Lehmann's bounds on two ¹A₁ levels of two electrons on charges 3/2, 1, 1 and 1 (regular tetrahedron, R = 2 bohr)

Two electrons move in the continuum around fixed point charges: X(1), X(2), X(3) and X(4) form a regular tetrahedron of edge R, where R = 2. In atomic units Ĥ = h₁ + h₂ + 1/r₁₂, with h = −∇²/2 − (3/2)/r_X(1) − 1/r_X(2) − 1/r_X(3) − 1/r_X(4). Energies omit the Coulomb energy among the centres, 3·1/2 + 3·(3/2)/2 = 3.75. The point group is C3v, with X(1) at (0, 0, 1.09), X(2) at (1.15, 0, −0.54), X(3) at (−0.58, 1.00, −0.54) and X(4) at (−0.58, −1.00, −0.54). In the sector ¹A₁ (totally symmetric), the levels are E₀ ≤ E₁ ≤ …, with each multiplet counted once. Enclose the lowest few together.

Energy bounds are rounded outwards (lower ones and ρ down, upper ones up), and certified gaps are rounded up. The height above E₀ and its percentage come from the printed bounds.

The states of h below −0.49 are counted by the eigenvalues above 1 of its Birman–Schwinger kernel. Expanding that in 1540 Sturmians, with a bound on the rest, shows that eigenvalue number 30 is at most 0.948, so there are only 29: 10×a₁ + 9×e + a₂. Gaussian orbitals |i⟩ approximate those, and 4×a₁ + 3×e more allow for correlation. Bounds on their residuals prove h ≥ Σ eᵢ|i⟩⟨i| − 0.49(1 − P), where P projects on all 39. These are the main ones used below, with their radius about the centre of charge, their mean inverse distance from each kind of centre (which shows where they sit) and their e:

orbital | √⟨r²⟩ | ⟨1/r_X(1)⟩ | ⟨1/r_X(2)⟩ | e
1a₁ | 1.30 | 1.18 | 0.66 | −2.8075
2a₁ | 1.63 | 1.02 | 0.66 | −2.1047
1e | 1.80 | 0.52 | 0.72 | −1.8402
3a₁ | 2.87 | 0.48 | 0.41 | −1.2323
4a₁ | 2.6 | 0.49 | 0.46 | −1.1277
5a₁ | 3.6 | 0.42 | 0.33 | −0.9353

Without repulsion a configuration has its bare energy, the sum of its e. A state with an electron outside P is only known to lie above −2.8075 − 0.49 = −3.2975, a ceiling on every bound from these orbitals. Bazley's projection restores part of the repulsion: by Cauchy–Schwarz, 1/r₁₂ is at least the operator that is (Q r₁₂ Q)⁻¹ on a set Q of configurations and 0 elsewhere, so that replacement lowers every level.

Alone in Q, a configuration is lifted by 1/⟨r₁₂⟩, which is less than its true ⟨1/r₁₂⟩, while the others stay at their bare energies. The lowest few are:

sector | configuration | bare | ⟨r₁₂⟩ | bare + 1/⟨r₁₂⟩ | ⟨1/r₁₂⟩
¹A₁ | (1a₁)² | −2.8075 − 2.8075 = −5.6150 | 1.611 | −4.99 | 0.813
¹A₁ | 1a₁ 2a₁ | −2.8075 − 2.1047 = −4.9122 | 1.573 | −4.28 | 0.873
¹A₁ | (2a₁)² | −2.1047 − 2.1047 = −4.2094 | 2.101 | −3.73 | 0.654
¹A₁ | 1a₁ 3a₁ | −2.8075 − 1.2323 = −4.0398 | 2.825 | −3.69 | 0.492
¹A₁ | 1a₁ 4a₁ | −2.8075 − 1.1277 = −3.9352 | 2.811 | −3.58 | 0.472
¹A₁ | 1a₁ 5a₁ | −2.8075 − 0.9353 = −3.7428 | 3.483 | −3.46 | 0.379
¹A₁ | (1e)² | −1.8402 − 1.8402 = −3.6804 | 2.192 | −3.22 | 0.658

That projection supplies a ρ ≤ Eₙ. Take the lowest n Ritz functions ψ of K correlated Gaussians, with upper bounds λ and residuals r = (Ĥ − λ)ψ. If their matrix of (Ĥ − x)(Ĥ − ρ) has k negative eigenvalues, then at least k levels lie between x and ρ, so Eₙ₋ₖ > x. That is Lehmann's bound. Even with half its kinetic energy, h is certified to stay above −4.1. So with T the electrons' kinetic energy and any s > 0, Ĥ + c ≥ (T + s)/2 for c = 8.2 + s/2. Dividing the product by Ĥ + c gives a weighted bound, in which (ρ + c)μ takes the place of ‖r‖² when x is near λ, for a certified μ ≥ 2⟨r|(T + s)⁻¹|r⟩. For comparison, "one by one" estimates the gap from applying that to single functions from the top down, each taking as its ρ the better of the result for the level above and Bazley's bound on it.

¹A₁ has 14·15/2 (a₁⊗a₁) + 12·13/2 (e⊗e) + 1·2/2 (a₂⊗a₂) = 184 configurations. With Q made from the lowest orbitals:

orbitals | size of Q | E₀ ≥ | E₁ ≥ | E₂ ≥
1 | 1 | −4.9945 | −4.9122 | −4.2094
2 | 3 | −4.9802 | −4.2513 | −4.0398
4 | 4 | −4.9683 | −4.2467 | −4.0398
5 | 7 | −4.9541 | −4.2451 | −3.9352
8 | 13 | −4.9526 | −4.2301 | −3.7428
13 | 25 | −4.9482 | −4.2181 | −3.7046
19 | 49 | −4.9444 | −4.2152 | −3.7030
29 | 101 | −4.9424 | −4.2097 | −3.6993
33 | 134 | −4.9298 | −4.1994 | −3.6920
39 | 184 | −4.9191 | −4.1751 | −3.6818

Take n = 2, ρ = −3.682, s = 2 and c = 9.2. In brackets is each Ritz value's gap to its weighted lower bound, with both rounded outwards:

K | λ₀ | λ₁ | seconds
4 | −4.817 (0.753) | −4.043 (1.247) | 0.4
8 | −4.875 (0.222) | −4.107 (0.662) | 1.0
16 | −4.893 (0.056) | −4.127 (0.219) | 2.1
32 | −4.897 (0.013) | −4.135 (0.045) | 6.3
64 | −4.8983 (0.0017) | −4.1372 (0.0065) | 19
128 | −4.89844 (0.00024) | −4.13743 (0.00094) | 72

At K = 128, the certified gaps compare with the estimates from the matrix's diagonal alone:

level | ‖r‖²/(ρ − λ) | unweighted gap | μ(ρ + c)/(ρ − λ) | weighted gap | one by one
E₀ | 0.0944/1.21644 ≈ 0.078 | 0.081 | 4.99×10⁻⁵·5.518/1.21644 ≈ 0.00023 | 0.00024 | 0.00033
E₁ | 0.0928/0.45543 ≈ 0.20 | 0.21 | 7.69×10⁻⁵·5.518/0.45543 ≈ 0.00093 | 0.00094 | 0.00093

level | leading configurations (uncertified) | best enclosure | height above E₀
E₀ | (1a₁)² 94% | [−4.89868, −4.89844] | —
E₁ | 1a₁ 2a₁ 89% | [−4.13837, −4.13743] | [0.76007, 0.76125] (±0.078%)